Be³⁺ in an anisotropic trap, m = 1, odd in z: finding a lower bound with a short, complete proof

An electron moves at distance r from a charge 4 fixed at the origin, and at distance ρ from the z axis. A harmonic trap centred on the origin has frequency 0.25 along z and 0.8 across. E is the lowest level with angular momentum 1 about the z axis that is odd in z. In atomic units
  H = −∇²/2 + V, with V = −4/r + 8ρ²/25 + z²/32.
A large variational calculation gives a computed E, which guides the searches but is not used in the proofs. The task is to prove a lower bound without a basis set, and to find an upper bound.

The configurations are 0 ≤ ρ ≤ r, and V = −4/r + r²/32 + 231ρ²/800. The lowest state is unique and has no nodes beyond those that its symmetry forces, so it is χ times a function of r and ρ, where χ = (x + iy)z. As ∇²χ = 0, ∇²(χf) = χΔf, where Δf = ∇²f + 2∇χ·∇f/χ. Then
  |∇r|² = 1, |∇ρ|² = 1, ∇r·∇ρ = ρ/r, Δr = 6/r, Δρ = 3/ρ.

The local energy of φ = χ exp(−S) is
  W = Hφ/φ = V + ΔS/2 − |∇S|²/2.
For any state ψ of this form, integration by parts gives ⟨ψ|H − W|ψ⟩ = ∫|∇ψ − ψ∇φ/φ|²/2 ≥ 0, so E ≥ inf W (Barta's inequality). Here S must be finite inside the region. It may have cusps, but no kink across a surface, which would add a delta function to W. To be checked by hand, the proof must be short, so allow at most 20 terms in the numerator of W minus a constant, as one fraction in r and ρ. Limits are for ε → 0⁺. Proved bounds are rounded outwards.

A beam search adds simple terms to S one at a time, within that limit, with constants sized from the variational calculation. At each step it keeps up to three forms of S, judged by their gap to the computed E and the length of the numerator, and in all it tries about 130. The steps below retrace the start of the winning form, and show in hindsight that all but the last fall short of the final bound. Each new term is compared with others that are picked afterwards, from those that do clearly worse, or from the best few of those that are too long for the search.

Start with S = αr, for which
  W = (3α − 4)/r − α²/2 + r²/32 + 231ρ²/800.
A search over simple configurations finds one that bounds inf W from above.
  At r = 2, ρ = 0 (along the axis), W is W₁ = −α²/2 + 3α/2 − 15/8.
So inf W ≤ W₁ = −3/4 − (2α − 3)²/8. Whatever the coefficients, that is at most −0.75.

Some candidates for a term βf, with all the coefficients optimized (computed):
  f | terms in the numerator | best β | inf W
  r²ρ²/(2 + r²) | 22 | 0.22 | −0.20
  rρ²/(1 + r) | 16 | 0.23 | −0.15
  ρ³/r² | 9 | no gain (meaning under about 1% of what is left to gain)
  r/(3 + ρ²) | 18 | −1.5 | −0.23
  r² | 5 | 0.046 | −0.71
  ρ⁶/r⁵ | 9 | no gain
The winning form has f = rρ²/(1 + r), for which Δf = 8r/(1 + r) + 10ρ²/(r(1 + r)) − 12ρ²/(1 + r)² + 2rρ²/(1 + r)³, so that S = αr + βrρ²/(1 + r) and
  W = (3α − 4)/r + r²/32 + 231ρ²/800 + 4βr/(1 + r) + 5βρ²/(r(1 + r)) − 6βρ²/(1 + r)² − 2β²r²ρ²/(1 + r)² + βrρ²/(1 + r)³ − (α + βρ²/(1 + r) − βrρ²/(1 + r)²)²/2 − 2βρ²(α + βρ²/(1 + r) − βrρ²/(1 + r)²)/(1 + r).
A search over simple configurations finds a few that bound inf W from above.
  At r = 1.5, ρ = 1.5 (perpendicular to the axis), W is W₁ = −α²/2 − 54αβ/25 − 1458β²/625 + 2α + 432β/125 − 146/75.
  At r = 2, ρ = 0 (along the axis), W is W₂ = −α²/2 + 3α/2 + 8β/3 − 15/8.
So inf W ≤ 3W₁/4 + W₂/4 = −α²/2 − 81αβ/50 − 2187β²/1250 + 15α/8 + 1222β/375 − 1543/800, which is concave. Whatever the coefficients, that is at most −0.142.

Some candidates for a term γf, with all the coefficients optimized (computed):
  f | terms in the numerator | best γ | inf W
  r² − ρ² | 17 | 0.046 | −0.122
  ρ² | 17 | −0.022 | −0.149
  ρ³/r | 39 | −0.054 | −0.129
Another candidate within the limit, r(r² − ρ²)/(1 + r), does better at this step. But the winning form has f = r² − ρ², for which Δf = 6, so that S = αr + βrρ²/(1 + r) + γ(r² − ρ²).
The winning form has one more term, r(r² − ρ²)/(1 + r), which raises inf W to about −0.095 (computed). But no short proof is found beyond this step, so stop here.
This step's optimum has α ≈ 1.43, β ≈ 0.294 and γ ≈ 0.0465. To leave room to round the coefficients, aim for E ≥ −0.13. No short proof of that is found, so settle for E ≥ −0.136. The best bound proved along the way is E ≥ −0.1, with S = 17r/12 + 17rρ²/(60(1 + r)) − (r² − ρ²)/60 + r(r² − ρ²)/(12(1 + r)), but its proof is not short enough to check by hand.

Round the coefficients to fractions one at a time, optimizing the rest again. Repeat with larger denominators, and keep the shortest proof found. With S = 71r/50 + 3rρ²/(10(1 + r)) + (r² − ρ²)/20,
  ∂S/∂r = 71/50 + r/10 + 3ρ²/(10(1 + r)) − 3rρ²/(10(1 + r)²) = (71 + 147r + 81r² + 15ρ² + 5r³)/(50(1 + r)²)
  ∂S/∂ρ = 3rρ/(5(1 + r)) − ρ/10 = ρ(5r − 1)/(10(1 + r))
  ΔS = 213/(25r) + 3/10 + 12r/(5(1 + r)) + 3ρ²/(r(1 + r)) − 18ρ²/(5(1 + r)²) + 3rρ²/(5(1 + r)³)
Multiply W + 0.136 by D = 20000r(1 + r)⁴, which is positive, one part at a time:
  D(V + 0.136) = −80000 − 317280r − 469120r² − 303055r³ + 5775rρ² − 66620r⁴ + 23100r²ρ² + 6470r⁵ + 34650r³ρ² + 2500r⁶ + 23100r⁴ρ² + 625r⁷ + 5775r⁵ρ²
  DΔS/2 = 85200 + 343800r + 547200r² + 30000ρ² + 430800r³ + 54000rρ² + 169200r⁴ + 24000r²ρ² + 27000r⁵
  D|∇S|²/2 = 4r(71 + 147r + 81r² + 15ρ² + 5r³)² + 40ρ²(1 + r)(5r − 1)(71 + 147r + 81r² + 15ρ² + 5r³) + 100rρ²(1 + r)²(5r − 1)²
    = 20164r + 83496r² − 2840ρ² + 132444r³ + 14100rρ² + 98096r⁴ + 51320r²ρ² − 600ρ⁴ + 32124r⁵ + 52480r³ρ² + 3300rρ⁴ + 3240r⁶ + 21600r⁴ρ² + 3000r²ρ⁴ + 100r⁷ + 3500r⁵ρ²
  N = D(W + 0.136) = 5200 + 6356r − 5416r² + 32840ρ² − 4699r³ + 45675rρ² + 4484r⁴ − 4220r²ρ² + 600ρ⁴ + 1346r⁵ − 17830r³ρ² − 3300rρ⁴ − 740r⁶ + 1500r⁴ρ² − 3000r²ρ⁴ + 525r⁷ + 2275r⁵ρ²
W is lowest near r = 2.3, ρ = 2.3, so try simple squares, including some that are small there, along with factors that can't be negative in any configuration, and choose among them by linear programming:
  N = 200ρ²(2 + 11r)(5 − r²)² + (2100ρ² + 212r⁴ + 281rρ⁴)(5 − 2r)²/3 + 2(31 + 30r)(9 − 5r² + 4ρ²)² + 25r⁵(7 − 3r)² + (932r² + 392ρ² + 33r³ + 6602rρ² + 27r⁴ + 1127r²ρ² + 300r⁵ + 375r³ρ²)(r² − ρ²) + 178 + 1496r + 164r² + 876ρ² + 701r³ + 355rρ² + 706r⁴/3 + 4r⁵/3 + r³ρ² + rρ⁴/3 + r⁶/3 + r²ρ⁴/3 + r³ρ⁴/3
In the final forms, every term is a product of squares and of factors that are nonnegative in the allowed ranges, so W ≥ −0.136 everywhere, and E ≥ −0.136.

For an upper bound, try ψ = χP exp(−S), with S = αr and P a polynomial. With the parameters optimized (computed), a constant polynomial gives 0.0201. Add up to three more terms, one at a time, for as long as each closes at least 5% of the gap to the computed E and leaves the working short.
For the first of them, eight candidates are tried. The best, and a few of those that do clearly worse, would give:
  r⁴: −0.0010
  rρ²: −0.0242
  r²: −0.0226
  ρ²: −0.0391
Keep ρ².
The other seven are tried for the next term, and are listed in the same way:
  r² − ρ²: −0.0428
  r: −0.0568
  r⁴: −0.0408
  rρ²: −0.0461
  r³: −0.0399
Keep r.
The other six are tried for the next term, and are listed in the same way:
  rρ²: −0.0589
  ρ⁴: −0.0573
  r²: −0.0588
  r² − ρ²: −0.0588
  r⁴: −0.0586
Keep rρ².

Take S = 9r/4 and P = 8 − 4ρ² + 25r − rρ². By the variational principle E ≤ ⟨WP² + |∇P|²/2⟩/⟨P²⟩, where ⟨X⟩ is the mean of X with weight |χ|² exp(−2S). Here
  W = V + ΔS/2 − |∇S|²/2 = 11/(4r) − 81/32 + r²/32 + 231ρ²/800
  P² = 64 + 400r + 625r² − 64ρ² − 216rρ² − 50r²ρ² + 16ρ⁴ + 8rρ⁴ + r²ρ⁴
  |∇P|²/2 = 625/2 − 200ρ²/r − 43ρ² + 16rρ² + 8ρ⁴/r + 2r²ρ² + 5ρ⁴/2
Averaged over directions with weight |χ|², ρ² → 4r²/7, ρ⁴ → 8r⁴/21 and ρ⁶ → 64r⁶/231. The radial integral has the weight r⁶, with r from 0 to ∞. Every integrand is then a polynomial times an exponential, and ∫rⁿ exp(−kr) = n!/kⁿ⁺¹.
With the exact means, ⟨P²⟩ ≈ 1477 and ⟨WP² + |∇P|²/2⟩ ≈ −86.57, which proves E ≤ −0.0586.

Together, −0.136 ≤ E ≤ −0.0586, a window of 0.0774.